A donor with mass ratio 0.1, odd in z: a lower bound from the local energy, built term by term

An electron moves at distance r from a charge 1 fixed at the origin, and at distance ρ from the z axis. Its mass is 0.1 along z and 1 across, so throughout, the z terms of ∇² and of products of gradients are divided by 0.1. E is the lowest level with angular momentum 0 about the z axis that is odd in z. In the crystal's effective atomic units
  H = −∇²/2 + V, with V = −1/r.
A large variational calculation gives E ≈ −0.0253939 (computed), and the continuum for this symmetry starts at 0. The task is to prove a lower bound without a basis set.

The configurations are 0 ≤ ρ ≤ r. The lowest state is unique and has no nodes beyond those that its symmetry forces, so it is χ times a function of r and ρ, where χ = z. As ∇²χ = 0, ∇²(χf) = χΔf, where Δf = ∇²f + 2∇χ·∇f/χ. Then
  |∇r|² = 10 − 9ρ²/r², |∇ρ|² = 1, ∇r·∇ρ = ρ/r, Δr = 22/r + 9ρ²/r³, Δρ = 1/ρ.

The local energy of φ = χ exp(−S) is
  W = Hφ/φ = V + ΔS/2 − |∇S|²/2.
For any state ψ of this form, integration by parts gives ⟨ψ|H − W|ψ⟩ = ∫|∇ψ − ψ∇φ/φ|²/2 ≥ 0, so E ≥ inf W (Barta's inequality). Here S must be finite inside the region. It may have cusps, but no kink across a surface, which would add a delta function to W. W is concave in the coefficients of S, so optimizing them is a convex problem with one constraint for each configuration, and only a few constraints are active. Adding a multiple of f to S changes W at the rate Δf/2 − ∇S·∇f. It can raise the best bound by at most its coefficient times the sum of these rates, weighted by the active constraints' Lagrange multipliers. Limits are for ε → 0⁺. Where W diverges, the constraint is that its leading coefficient is not negative, and the rates are those of that coefficient. The rates use the printed coefficients. Multipliers and optimized values are only computed. The multipliers add up to 1, apart from those where W diverges, and negligible ones are left out. “Proved” means that W ≥ the bound, with its denominators cleared, was verified rigorously for all configurations by Bernstein subdivision. Proved bounds are rounded down, and the gaps and their percentages come from the bounds and E as printed.

Start with S = αr, for which
  W = (11α − 1)/r + 9αρ²/(2r³) − 5α² + 9α²ρ²/(2r²).
With α = 0.091, E ≥ −0.0415 is proved, which leaves a gap of 0.016 to the computed E.
At the optimum, the active constraints are:
  (1) r = 20, ρ = 0 (along the axis): W = −5α² + 0.55α − 0.05, multiplier 1
  (2) r = ε, ρ = 0 (at the origin, along the axis): εW → 11α − 1, multiplier 0.033
Constraint (1) lies on ρ = 0, where
  W = (11α − 1)/r − 5α².

Each new term comes from a scan of simple ones, with constants sized from the variational wave function. Every candidate in turn is added, with all the coefficients roughly optimized, and one is picked by how much of the gap it closes, with a penalty for a long Δf. The other candidates shown are sampled afterwards, favouring those that gain, but leaving out any that beat it or nearly tie. Pairs of the candidates shown are tried too, though some may be skipped. A pair is kept only if it looks clearly better than those tried that include the term picked and have no tiny coefficient. The search also tries dropping a term that it added earlier, or changing any constant in it. These tries are reported only when they are adopted.

Round 1. About 60 candidates are tried for a term βf, including these:
  f = ρ³/(10 + r), Δf = 9ρ/(10 + r) − 28ρ³/(r(10 + r)²) − 9ρ⁵/(r³(10 + r)²) − 18ρ⁵/(r²(10 + r)³) + 20ρ³/(10 + r)³. It makes ε²W → −2β² at r = 1/ε, ρ = 1/ε, so β = 0.
  f = ln(30 + ρ), Δf = 1/(ρ(30 + ρ)) − 1/(30 + ρ)². It makes εW → β/60 at r = 20 + ε, ρ = ε, so β ≥ 0.
  f = ρ²/(r(100 + r)), Δf = 4/(r(100 + r)) − 6ρ²/(r³(100 + r)) − 27ρ⁴/(r⁵(100 + r)) − 6ρ²/(r²(100 + r)²) − 27ρ⁴/(r⁴(100 + r)²) + 20ρ²/(r(100 + r)³) − 18ρ⁴/(r³(100 + r)³).
  f = ρ²/r, Δf = 4/r − 6ρ²/r³ − 27ρ⁴/r⁵.
  f = ρ²/(10 + r), Δf = 4/(10 + r) − 26ρ²/(r(10 + r)²) − 9ρ⁴/(r³(10 + r)²) − 18ρ⁴/(r²(10 + r)³) + 20ρ²/(10 + r)³.
  f = ρ⁴/(10 + r)⁴, Δf = 16ρ²/(10 + r)⁴ − 120ρ⁴/(r(10 + r)⁵) − 36ρ⁶/(r³(10 + r)⁵) − 180ρ⁶/(r²(10 + r)⁶) + 200ρ⁴/(10 + r)⁶.
With all the coefficients optimized again:
  f | rates at (1), (2) | weighted sum | best β | bound
  ln(30 + ρ) | +∞, +∞ | +∞ | 2.4 | −0.0326
  ρ²/(r(100 + r)) | 0.00083, 0.02 | 0.0015 | 2.4 | −0.0379
  ρ²/r | 0.1, 2 | 0.17 | 0.024 | −0.0375
  ρ²/(10 + r) | 0.067, 0 | 0.067 | no gain (meaning under about 1% of what is left to gain)
  ρ⁴/(10 + r)⁴ | 0, 0 | 0 | no gain
Keep ln(30 + ρ), so that S = αr + β ln(30 + ρ).
With β = 2 and α = 0.079, E ≥ −0.0328 is proved, which leaves a gap of 0.0074.
At the optimum, the active constraint is:
  (1) r = 15.6, ρ = 4.7 (at 18° to the axis): multiplier 1

Round 2. About 60 candidates are tried for a term γf, including these:
  f = r²ρ²/(300 + r²), Δf = 4r²/(300 + r²) + 72ρ²/(300 + r²) − 152r²ρ²/(300 + r²)² + 72ρ⁴/(300 + r²)² + 80r⁴ρ²/(300 + r²)³ − 72r²ρ⁴/(300 + r²)³. It makes ε²W → −2γ² at r = 1/ε, ρ = 1/ε, so γ = 0.
  f = ρ²/(r(100 + r)).
  f = ρ²/(10 + r).
  f = r²ρ²/(2000 + r²), Δf = 4r²/(2000 + r²) + 72ρ²/(2000 + r²) − 152r²ρ²/(2000 + r²)² + 72ρ⁴/(2000 + r²)² + 80r⁴ρ²/(2000 + r²)³ − 72r²ρ⁴/(2000 + r²)³. It makes ε²W → −2γ² at r = 1/ε, ρ = 1/ε, so γ = 0.
With all the coefficients optimized again:
  f | rate at (1) | best γ | bound
  ρ²/(r(100 + r)) | 0.0011 | 1.5 | −0.0311
  ρ²/(10 + r) | 0.056 | 0.069 | −0.0302
Keep ρ²/(10 + r), so that S = αr + β ln(30 + ρ) + γρ²/(10 + r).
With γ = 0.07, β = 2.6 and α = 0.0761, E ≥ −0.0303 is proved, which leaves a gap of 0.0049.
At the optimum, the active constraints are:
  (1) r = 73, ρ = 13 (at 10° to the axis): multiplier 0.88
  (2) r = 16.6, ρ = 6 (at 21° to the axis): multiplier 0.1
  (3) r = 20, ρ = 20 (perpendicular to the axis): multiplier 0.02
  (4) r = 1.7ε, ρ = 0.7ε (at the origin, at 24° to the axis): εW → 33995α/4913 + β/42 − 10/17, multiplier 0.071
Constraint (3) lies on r = ρ, where
  W = (31α − 2)/(2ρ) + 2γ/(10 + ρ) − 35γρ/(2(10 + ρ)²) + γρ²/(10 + ρ)³ + β/(2ρ(30 + ρ)) − β/(2(30 + ρ)²) − (α + 2γρ/(10 + ρ) − γρ²/(10 + ρ)² + β/(30 + ρ))²/2.

Round 3. About 60 candidates are tried for a term δf, including these:
  f = ρ²/(100 + r), Δf = 4/(100 + r) − 26ρ²/(r(100 + r)²) − 9ρ⁴/(r³(100 + r)²) − 18ρ⁴/(r²(100 + r)³) + 20ρ²/(100 + r)³.
  f = ρ²/(2000 + r²), Δf = 4/(2000 + r²) − 72ρ²/(2000 + r²)² + 80r²ρ²/(2000 + r²)³ − 72ρ⁴/(2000 + r²)³.
  f = ln(10 + r), Δf = 22/(r(10 + r)) + 9ρ²/(r³(10 + r)) − 10/(10 + r)² + 9ρ²/(r²(10 + r)²).
  f = ρ²/r.
  f = rρ²/(1000 + r²), Δf = 4r/(1000 + r²) + 26ρ²/(r(1000 + r²)) + 9ρ⁴/(r³(1000 + r²)) − 112rρ²/(1000 + r²)² + 36ρ⁴/(r(1000 + r²)²) + 80r³ρ²/(1000 + r²)³ − 72rρ⁴/(1000 + r²)³.
  f = ρ⁶/r⁵, Δf = 36ρ⁴/r⁵ + 130ρ⁶/r⁷ − 315ρ⁸/r⁹.
With all the coefficients optimized again:
  f | rates at (1), (2), (3), (4) | weighted sum | best δ | bound
  ρ²/(100 + r) | 0.00065, 0.0036, −0.066, 0 | −0.00039 | no gain
  ρ²/(2000 + r²) | 0.00025, 0.00013, −0.0043, 0 | 0.00015 | no gain
  ln(10 + r) | −0.0077, −0.0055, 0.019, 0.69 | 0.042 | 0.054 | −0.0291
  ρ²/r | 0.015, 0.078, −0.92, 0.65 | 0.049 | 0.014 | −0.0297
  rρ²/(1000 + r²) | 0.0057, 0.0011, −0.0039, 0 | 0.0050 | no gain
  ρ⁶/r⁵ | 0.00029, 0.027, −3.9, 0.41 | −0.046 | −0.0019 | −0.0301
Keep ln(10 + r), so that S = αr + β ln(30 + ρ) + γρ²/(10 + r) + δ ln(10 + r).
With δ = 0.06, γ = 0.077, β = 1.5 and α = 0.076, E ≥ −0.0293 is proved, which leaves a gap of 0.0039.
At the optimum, the active constraints are:
  (1) r = 12.5, ρ = 3.8 (at 18° to the axis): multiplier 0.67
  (2) r = 200, ρ = 20 (at 6° to the axis): multiplier 0.24
  (3) r = 25, ρ = 25 (perpendicular to the axis): multiplier 0.09

Round 4. About 55 candidates are tried for a term ηf, including these:
  f = r²/(2000 + r²), Δf = 16000(16000 − 2r² + 9ρ²)/(2000 + r²)³.
  f = ρ³/r, Δf = 9ρ/r − 8ρ³/r³ − 27ρ⁵/r⁵. It makes ε²W → −2η² at r = 1/ε, ρ = 1/ε, so η = 0.
  f = ρ²/(r(10 + r)), Δf = 4/(r(10 + r)) − 6ρ²/(r³(10 + r)) − 27ρ⁴/(r⁵(10 + r)) − 6ρ²/(r²(10 + r)²) − 27ρ⁴/(r⁴(10 + r)²) + 20ρ²/(r(10 + r)³) − 18ρ⁴/(r³(10 + r)³).
  f = ρ⁶/r⁵.
  f = ρ³/(10 + r)², Δf = 9ρ/(10 + r)² − 56ρ³/(r(10 + r)³) − 18ρ⁵/(r³(10 + r)³) − 54ρ⁵/(r²(10 + r)⁴) + 60ρ³/(10 + r)⁴.
  f = ln(1000 + r²), Δf = 64/(1000 + r²) − 40r²/(1000 + r²)² + 36ρ²/(1000 + r²)².
  f = ρ²/(100 + r).
With all the coefficients optimized again:
  f | rates at (1), (2), (3) | weighted sum | best η | bound
  r²/(2000 + r²) | 0.0049, −0.00035, 0.0065 | 0.0038 | 0.048 | −0.0290
  ρ²/(r(10 + r)) | 0.0080, 0.000069, −0.031 | 0.0026 | 0.11 | −0.0289
  ρ⁶/r⁵ | 0.017, 0.000010, −3.2 | −0.28 | −0.0080 | −0.0280
  ρ³/(10 + r)² | 0.028, 0.0019, −0.56 | −0.031 | −0.12 | −0.0266
  ln(1000 + r²) | 0.0099, −0.0070, 0.014 | 0.0062 | 0.040 | −0.0290
  ρ²/(100 + r) | 0.011, 0.0029, −0.075 | 0.0013 | no gain
Keep ρ³/(10 + r)², so that S = αr + β ln(30 + ρ) + γρ²/(10 + r) + δ ln(10 + r) + ηρ³/(10 + r)².
With η = −0.12, δ = 0.18, γ = 0.205, β = 0.002 and α = 0.073, E ≥ −0.02665 is proved, which leaves a gap of 0.0013.

In all, S = 0.073r + 0.002 ln(30 + ρ) + 0.205ρ²/(10 + r) + 0.18 ln(10 + r) − 0.12ρ³/(10 + r)²
gives E ≥ −0.02665. The gap is 7.8% of the first one, and 4.9% of the binding energy. Optimized, all the terms give −0.02660, and leaving out one that was added earlier would give:
  without ln(30 + ρ): −0.02660
  without ρ²/(10 + r): −0.0311
  without ln(10 + r): −0.0301